Partition function of an Ising ferromagnet on a random cubic graph

Spins σ = ±1 on sites a to p have H = −ΣJσσ′ over 24 bonds.
J = 1: ab, aj, bc, bd, di, eo, fi, hi, ko, lp
J = 2: al, cm, co, eg, ep, fj, fk, gm, gn, jn, kn
J = 3: dp, hl, hm
Bound ln Z at kT = 4.

Bounds are rounded outwards (lower ones down, upper ones up), and the gaps between them come from the printed numbers.

As a trial state, keep only the tree al, bc, cm, co, dp, eg, ep, fk, gm, gn, hi, hl, hm, jn, kn. Correlations multiply along it, with t₁ = tanh(1/4) = 0.2449, t₂ = tanh(1/2) = 0.4621 and t₃ = tanh(3/4) = 0.6351, so the other bonds' J⟨σσ⟩ are: ab via lhmc, t₁t₂²t₃²; aj via lhmgn, t₂⁴t₃²; bd via cmgep, t₁t₂⁴t₃; di via pegmh, t₁t₂³t₃²; eo via gmc, t₂⁴; fi via kngmh, t₁t₂⁴t₃; fj via kn, 2t₂³; ko via ngmc, t₂⁵; lp via hmge, t₂³t₃². Gibbs–Bogoliubov adds (2t₂³ + t₂⁴ + t₁t₂²t₃² + t₂⁵ + t₂³t₃² + 2t₁t₂⁴t₃ + t₁t₂³t₃² + t₂⁴t₃²)/T to 16 ln 2 + 10 ln cosh(1/2) + 2 ln cosh(1/4) + 3 ln cosh(3/4), so ln Z ≥ 13.219. Retuning the tree's correlations gives 13.256, with kn moving most, to 0.61.

If a random tree contains each bond with probability ρ, then H is the mean of tree models with couplings J/ρ, and convexity bounds ln Z from above. With the two trees
aj, al, bc, bd, dp, eo, ep, fi, fk, gm, gn, hl, hm, kn, lp
ab, al, cm, co, di, dp, eg, ep, fj, fk, hi, hl, hm, jn, ko
equally likely, ln Z ≤ 16 ln 2 + 8 ln cosh(1/2) + 4 ln cosh(1) + 3 ln cosh(3/4) ≤ 14.562. Weighting all spanning trees by Π|J| makes ρ = |J| times the effective resistance: it runs from about 0.46 on lp to about 0.80 on dp. The unrounded values give 14.498.

Any n sites can hold Σρ ≤ n − 1, and within that limit the best ρ evens out |J|/ρ. Taking the densest part each time, and then contracting it, gives hl, hm, with Σ|J| = 6 for two tree bonds; then dp, with Σ|J| = 3 for one tree bond; then the rest, with Σ|J| = 32 for twelve tree bonds. So ln Z ≤ 16 ln 2 + 3 ln cosh(3/4) + 12 ln cosh(2/3) ≤ 14.355, whatever the signs.

Splitting Z by the relative signs of some spins merges them into one, which feels the sum of their fields. Each line bounds one branch's ln Z with its own best ρ, after any constant ΣJσσ′/T among the merged spins.
j = k: field a + 4f + 4n + o; 15 ln 2 + 2 ln cosh(1) + 3 ln cosh(3/4) + 9 ln cosh(2/3) ≤ 13.9070
j = −k: field a − o; 15 ln 2 + 3 ln cosh(3/4) + 7 ln cosh(17/28) + 3 ln cosh(1/2) + ln cosh(1/4) ≤ 12.7813
j = k = f: field a + i + 4n + o; 1 + 14 ln 2 + ln cosh(1) + 3 ln cosh(3/4) + 9 ln cosh(2/3) ≤ 13.780
j = k = −f: field a − i + 4n + o; −1 + 14 ln 2 + ln cosh(1) + 3 ln cosh(3/4) + 9 ln cosh(2/3) ≤ 11.780
j = −k = f: field a + i − o; 14 ln 2 + 3 ln cosh(3/4) + 9 ln cosh(11/18) + ln cosh(1/2) ≤ 12.185
j = −k = −f: field a − i − o; 14 ln 2 + 3 ln cosh(3/4) + 9 ln cosh(11/18) + ln cosh(1/2) ≤ 12.185
j = k = f = n: field a + 2g + i + o; 2 + 13 ln 2 + 3 ln cosh(3/4) + 9 ln cosh(2/3) ≤ 13.6531
j = k = f = −n: field a − 2g + i + o; 13 ln 2 + 3 ln cosh(3/4) + 9 ln cosh(2/3) ≤ 11.6531
j = k = −f = n: field a + 2g − i + o; 13 ln 2 + 3 ln cosh(3/4) + 9 ln cosh(2/3) ≤ 11.6531
j = k = −f = −n: field a − 2g − i + o; −2 + 13 ln 2 + 3 ln cosh(3/4) + 9 ln cosh(2/3) ≤ 9.6531
j = −k = f = n: field a + 2g + i − o; 13 ln 2 + 3 ln cosh(3/4) + 9 ln cosh(2/3) ≤ 11.6531
j = −k = f = −n: field a − 2g + i − o; 13 ln 2 + 3 ln cosh(3/4) + 9 ln cosh(2/3) ≤ 11.6531
j = −k = −f = n: field a + 2g − i − o; 13 ln 2 + 3 ln cosh(3/4) + 9 ln cosh(2/3) ≤ 11.6531
j = −k = −f = −n: field a − 2g − i − o; 13 ln 2 + 3 ln cosh(3/4) + 9 ln cosh(2/3) ≤ 11.6531
The table sums Z over these branches and those of further splits, giving each its own retuned tree for the lower bound. The spins are picked greedily for the upper bound, in an untimed search. Gaps are relative to ln Z − 16 ln 2, which by enumeration is 2.537.
spins merged | ln Z ≥ | ln Z ≤ | gap | time
jk | 13.364 | 14.188 | 32% | 0.2 s
jkf | 13.360 | 14.213 | 34% | 0.3 s
jkfn | 13.356 | 14.258 | 36% | 0.5 s
jkfne | 13.392 | 14.111 | 28% | 1 s
jkfned | 13.451 | 14.005 | 22% | 2 s
jkfnedb | 13.486 | 13.958 | 19% | 2 s
jkfnedbo | 13.514 | 13.908 | 16% | 5 s

Of one ring of 4 bonds, none is frustrated; of four rings of 5 bonds, none is frustrated. Enumeration gives the levels −41 (×2), −35 (×4), −33 (×4), −31 (×20), … and ln Z = 13.627. Bethe's choice ρ = 1 gives 13.496, which the bounds already show to be too low. At other temperatures, without branching, ln Z is bounded as follows.
T | tree ≥ | exact | reweighted ≤
16 | 11.22 | 11.25 | 11.31
8 | 11.62 | 11.72 | 11.96
2 | 21.38 | 21.47 | 22.15
1 | 41.69 | 41.70 | 41.76